TM gap above band 1 of a hexagonal photonic crystal of round rods, with plane group p3m1

Light in the plane of an infinite crystal obeys −∇²E = (2πν)² εE, for the field perpendicular to the plane, where ν is 1 over the vacuum wavelength. The cell is spanned by two unit vectors 120° apart. With centres in fractional coordinates, ε = 6 in discs of radius 0.14 centred at (0.2, 0.4), (0.2, 0.8) and (0.6, 0.8); and ε = 1 elsewhere. Bound max ν₁(k) and min ν₂(k) over the Brillouin zone.

Bounds, including that on |k|, are rounded outwards (lower ones down, upper ones up). So are the percentages that bound gap/midgap, which come from the printed bounds on ν.

Wave vectors are listed in the reciprocal basis, so exp(2πi G·r) is periodic for integers G = (h, j), and |G|² = (4/3)[h² + hj + j²]. The discs fill f = 3×π×0.14²/(√3/2) ≈ 0.2133 of the cell. So ε has mean 2.067 and Fourier coefficients 5 × f F S, where F = 2J₁(x)/x at x = 2π|G| × radius, and S is the mean of exp(−2πi G·r) over the centres. These are the first few, with each entry calculated from unrounded values:

G | G² | x | F | S | coefficient
(1, 0) | 4/3 | 1.02 | 0.876 | −0.064 − 0.438i | −0.060 − 0.410i
(1, 1) | 4 | 1.76 | 0.660 | −0.206 | −0.145
(2, 0) | 16/3 | 2.03 | 0.566 | −0.436 − 0.709i | −0.263 − 0.428i
(2, 1) | 28/3 | 2.69 | 0.332 | 0.539 | 0.191
(3, 0) | 12 | 3.05 | 0.211 | −0.436 + 0.709i | −0.098 + 0.159i
(2, 2) | 16 | 3.52 | 0.074 | 0.539 | 0.042
(3, 1) | 52/3 | 3.66 | 0.038 | −0.206 | −0.008

Write [g] for a function's matrix in the kept plane waves. Ritz's method, with [ε], gives upper bounds. By Cauchy–Schwarz, multiplication by a positive g is at least the operator that is [1/g]⁻¹ on those waves and 0 on the rest. Apply that to g = c − ε, with a constant c > 6. The omitted waves then decouple and see ε = c. So replacing [ε] by c − [1/g]⁻¹ gives lower bounds, so long as each omitted wave has |k + G|² ≥ cν².

For example, at k = (1/2, 0) keep the two waves with |k + G|² = 1/3, the next having 1. The better standing wave puts 0.2133 + 0.0828 of its square in the discs, so its Ritz value is ν² ≈ (1/3)/(0.2961×6 + 0.7039×1), and ν₁ ≤ 0.367. For ν = 0.313, c ≈ 10.21, and the replacement's larger eigenvalue is c − 1/(0.2961×0.23753 + 0.7039×0.10858) ≈ 3.396, at most |k|²/ν² ≈ 3.402. So ν₁ ≥ 0.313 there.

Symmetry and time reversal leave 1/12 of the zone, a triangle with corners Γ = (0, 0), M = (1/2, 0) and K = (1/3, 1/3). There |k| ≤ 0.6667, so c = (least omitted |G| − 0.6667)²/0.66², rounded down, serves up to ν = 0.66. Where a coarse search puts the edges:

waves | next G² | c | ν₁ at K | ν₂ at M | time
13 | 16/3 | 6.19 | [0.293, 0.391] | [0.320, 0.431] | 6 ms
43 | 52/3 | 28 | [0.3816, 0.3859] | [0.4208, 0.4247] | 13 ms
121 | 48 | 90 | [0.38491, 0.38558] | [0.42371, 0.42434] | 71 ms
349 | 388/3 | 263 | [0.38539, 0.38554] | [0.42415, 0.42428] | 0.6 s

With 349 waves, the symmetry points and corners have:

k | vacuum ν² | ν₁ | ν₂
Γ | 0, 4/3 (×6) | [0.000, 0.001] | [0.613, 0.614]
M | 1/3 (×2) | [0.353, 0.354] | [0.424, 0.425]
K | 4/9 (×3) | [0.385, 0.386] | [0.452, 0.453]

The quadratic form is convex in k. So on a triangle, the top Ritz value in the centre's lowest state is greatest at a corner, and bounds ν₁ from above. Five triangles give ν₁ ≤ 0.4111:

corners | its ν there
Γ, M, (1/6, 1/6) | 0.0363, 0.3924, 0.2282
(1/6, 1/6), (1/3, 1/12), (1/4, 1/4) | 0.2304, 0.2966, 0.3336
(1/4, 1/4), (1/3, 1/12), (1/3, 5/24) | 0.3312, 0.2980, 0.3569
(1/4, 1/4), (1/3, 5/24), K | 0.3384, 0.3553, 0.4068
(1/3, 1/12), M, K | 0.3142, 0.3628, 0.4111

For ν₂, take the lower-bound form, replace it by its tangent in k at the centre, and add a large penalty, of rank one, on its own lowest state there. The least eigenvalue is then at most ν₂², and concave in k, so it's least at a corner. Five triangles give ν₂ ≥ 0.3923:

corners | its ν there
Γ, (1/4, 0), (1/6, 1/6) | 0.6049, 0.5400, 0.5274
(1/6, 1/6), (1/3, 1/12), K | 0.5254, 0.4741, 0.4139
(1/4, 0), (1/3, 1/12), (1/6, 1/6) | 0.5409, 0.4750, 0.5313
(1/4, 0), M, (1/3, 1/12) | 0.5356, 0.3923, 0.4781
(1/3, 1/12), M, K | 0.4644, 0.4051, 0.4216

Now bisect the worst cell repeatedly, each half keeping its parent's bound if that is better.

triangles | max ν₁ ≤ | min ν₂ ≥ | gap/midgap ≥ | time
1 + 1 | 0.4421 | 0.3738 | not proved | 0.2 s
5 + 5 | 0.4111 | 0.3923 | not proved | 1.4 s
20 + 20 | 0.3860 | 0.4231 | 9.1% | 6.6 s
80 + 80 | 0.3856 | 0.4241 | 9.5% | 27 s

So 0.3856 < ν < 0.4241 has no TM mode. Conversely ν₁ ≥ 0.38539 at K and ν₂ ≤ 0.42428 at M, which encloses both edges and limits the ratio to 9.7%. Before rounding, the cutoff's uncertainty in those two levels makes up nearly all of the enclosures' combined width. Those two Ritz states hold 82% and 63% of their electric energy where ε = 6.

TE modes fill this gap: band 1 runs from 0 at Γ to above 0.528 at K.

With 151 waves and other sizes:

radius | max ν₁ | min ν₂
0.125 | [0.410, 0.412] | [0.445, 0.447]
0.135 | [0.392, 0.394] | [0.430, 0.432]
0.145 | [0.376, 0.378] | [0.416, 0.418]
0.155 | [0.362, 0.363] | [0.403, 0.404]

Raising ε anywhere lowers every frequency, so 0.394 < ν < 0.416 stays free of TM modes even if each radius errs independently by up to 0.005.